Moment bounds for two spin-3/2 ions bridged by a radical ligand

The cluster has seven orbitals and seven electrons, with model parameters in eV:
- ions A and B: orbitals d₁, d₂ and d₃ at ε = −7.3; U = 4, J = 0.8
- ligand L: orbital π at ε = −0.5; U = 3
Each atom has Σ εᵢnᵢ + U Σ nᵢ↑nᵢ↓, plus Kanamori's (U − 5J/2)nᵢnⱼ − 2J Sᵢ·Sⱼ + J(c†ᵢ↑c†ᵢ↓cⱼ↓cⱼ↑ + h.c.) for each pair of its orbitals. The hopping −t Σσ (c†ᵢσ cⱼσ + h.c.) has t = 0.5 for A(d₁)–L(π) and B(d₁)–L(π).

E(S) is this finite model's lowest energy with total spin S, measured from −34.7 eV, the rounded minimum without hopping. Do high-degree operators on single atoms or bilinears between atoms give the better lower bound?

Bounds are rounded outwards (lower ones down, upper ones up, after a tiny safety margin that can shift even round values). Gaps and percentages come from the printed numbers, and those marked ≤ are rounded up.

Writing n(s) for n electrons with spin s, the interacting atoms have these lowest energies at and near their fillings:
- A and B: 2(0) at −11.4; 2(1) at −13; 3(1/2) at −14.7; 3(3/2) at −17.1; 4(0) at −14; 4(1) at −15.6
- L: 0(0) at 0; 1(1/2) at −0.5; 2(0) at 2

Without hopping, a lowest state has 3(3/2) on A, 1(1/2) on L and 3(3/2) on B, at −17.1 − 0.5 − 17.1. With it, numerical eigenvectors give E(1/2) ≤ −0.26016, E(3/2) ≤ −0.30702, E(5/2) ≤ −0.35243 and E(7/2) ≤ 0.0001. For certified lower bounds we minimize ⟨H⟩ over symmetric moments that make ⟨X†Y⟩ positive semidefinite for X and Y in one list for the whole cluster, in a state annihilated by Σnᵢ − 7, by the total Sᶻ − S and S⁺, and by operators that lead to an impossible sector. The list always has 1, c, c† and the bilinears within each atom.

One route adds the bilinears between atoms, which gives the D, Q and G conditions. The other makes each interacting atom's density matrix positive, and adds the spin-½ parts of its cubic operators c†cc and quintic ones c†c†ccc, with adjoints, in which just one orbital, a hopping one, appears an odd number of times. For example, with A's orbitals numbered in order, the commutator of c₁↑ with that atom's energy is −7.3c₁↑ + 4n₁↓c₁↑ + 1.6n₂↑c₁↑ + 2.4n₂↓c₁↑ − 0.8S⁻₂c₁↓ + 0.8c†₁↓c₂↓c₂↑ + 1.6n₃↑c₁↑ + 2.4n₃↓c₁↑ − 0.8S⁻₃c₁↓ + 0.8c†₁↓c₃↓c₃↑. Spin dressing adds Sᶻc↑ + S⁻c↓, with an ion's spin and another atom's hopping electron.

constraints | moments for each S | seconds | E(1/2) ≥ | E(3/2) ≥ | E(5/2) ≥ | gap/|E(5/2)|
atomic density matrices | 90, 90, 90 | 0.3 | −1.415 | −1.415 | −1.034 | 193%
those + cubic | 136, 136, 136 | 0.6 | −0.421 | −0.417 | −0.3619 | 2.7%
those + cubic + quintic | 386, 386, 386 | 2.6 | −0.418 | −0.415 | −0.3609 | 2.4%
DQG | 96, 96, 96 | 0.5 | −0.3172 | −0.3519 | −0.35244 | ≤0.01%
DQG + atomic density matrices | 134, 134, 134 | 0.7 | −0.3167 | −0.3501 | −0.35244 | ≤0.01%
both routes | 412, 412, 412 | 3.8 | −0.3095 | −0.3409 | −0.35244 | ≤0.01%
both + spin dressing | 529, 529, 529 | 5.8 | −0.2808 | −0.3214 | −0.35244 | ≤0.01%

For the sextet, which hopping takes down to −0.352 eV, DQG ends within 0.01 meV, while the atomic route leaves 8.47 meV. The trial states put the quartet 45.41 meV above the sextet, and the table proves at least 31.03 meV. These are some uncertified optimal moments for S = 5/2, each rounded on its own, where a hop is Σσ (c†c + h.c.).

mean of | first row | with cubic | DQG | last row | trial state, symmetrized
electrons in A(d₁) | 1.000 | 1.047 | 1.046 | 1.046 | 1.046
electrons in A(d₂) | 1.000 | 1.000 | 1.000 | 1.000 | 1.000
electrons in L(π) | 1.000 | 0.905 | 0.908 | 0.908 | 0.908
spin squared on A | 3.652 | 3.634 | 3.640 | 3.640 | 3.640
hop A(d₁)–L(π) | 1.190 | 0.675 | 0.657 | 0.657 | 0.657
spin product of A and B | 1.363 | 2.058 | 2.155 | 2.155 | 2.155

Scaling every hopping changes the comparison as follows.

S | factor | E(S) ≤ | with cubic | gap | DQG | gap
1/2 | 0.25 | −0.0169 | −0.0287 | 70% | −0.0217 | 28%
1/2 | 0.5 | −0.0671 | −0.1127 | 68% | −0.0848 | 26%
1/2 | 2 | −0.9437 | −1.378 | 46% | −1.074 | 14%
1/2 | 4 | −3.0031 | −3.783 | 26% | −3.165 | 5.4%
3/2 | 0.25 | −0.0202 | −0.0283 | 40% | −0.0246 | 22%
3/2 | 0.5 | −0.0801 | −0.1113 | 39% | −0.0955 | 19%
3/2 | 2 | −1.0785 | −1.369 | 27% | −1.1647 | 8.0%
3/2 | 4 | −3.2636 | −3.771 | 16% | −3.3509 | 2.7%
5/2 | 0.25 | −0.023628 | −0.02399 | 1.5% | −0.023629 | ≤0.01%
5/2 | 0.5 | −0.093079 | −0.0951 | 2.2% | −0.093080 | ≤0.01%
5/2 | 2 | −1.20333 | −1.2224 | 1.6% | −1.20334 | ≤0.01%
5/2 | 4 | −3.49811 | −3.5167 | 0.53% | −3.49812 | ≤0.01%